Onsager's bound for 12 ions in an anisotropic harmonic trap

12 classical point ions move in three dimensions, each of charge q = 1. A pair at distance r has the energy qq′/r, and the trap gives each particle (x² + y² + 16z²)/2. Enclose the lowest energy E₀.

Bounds are rounded outwards (lower ones down, upper ones up), and the balanced spring constants down. Gaps come from the printed bounds.

Onsager's idea is to smear each charge over a ball of radius a. By Newton's theorem that can only lower the repulsions, and it adds the self-energy 3q²/(5a). The result is a charged fluid, whose energy is convex in its density, so it can't lie below the fluid's equilibrium.

The fluid. A uniform ellipsoid with charge Q = 12 cancels the trap if its semi-axes have the product 3Q/18 = 2 and its depolarizing factors are 1/18, 1/18 and 8/9. The semi-axes X, Y, Z = 2.9515, 2.9515, 0.2296 balance spring constants of 0.9999, 0.9999, 15.9990, just below the true ones, which keeps the bound valid. Its energy is 0.9Q² R_F(X², Y², Z²) = 129.6 × 0.507357 ≈ 65.753, with Carlson's elliptic integral.

Smearing also raises a particle's trap energy by (9/5)qa². The two costs are least at a³ = (1/6)q, when the ball has the fluid's density, and then total 0.9q²/a. So a = 0.5503, and with the unrounded a each particle costs 1.63541. Subtracting 19.625 gives E₀ ≥ 46.12.

The best of 300 numerical descents gives 46.12 ≤ E₀ ≤ 49.90. Smearing adds 0.7268 to each of its second moments Σqx², which the table compares with the fluid's.
axis | fluid's edge | farthest particle | fluid's moment | crystal's | smeared crystal's
x | 2.95 | 1.92 | 20.91 | 16.63 | 17.36
y | 2.95 | 1.83 | 20.91 | 16.63 | 17.36
z | 0.23 | 0.00 | 0.1265 | 0 | 0.7268

No two balls overlap in it, so the whole gap is the smeared crystal's energy above the fluid's. Relative to the correlation energy, 15.85, by which the crystal undercuts the 65.753 of the fluid, the gap is 24%. Other shapes, each at its best size, do no better:
smearing | lower bound | gap
hollow spheres | 45.14 | 30%
Gaussian clouds | 45.46 | 28%

By the virial theorem the trap holds a third of E₀, so in any ground state its energy is between 15.37 and 16.64.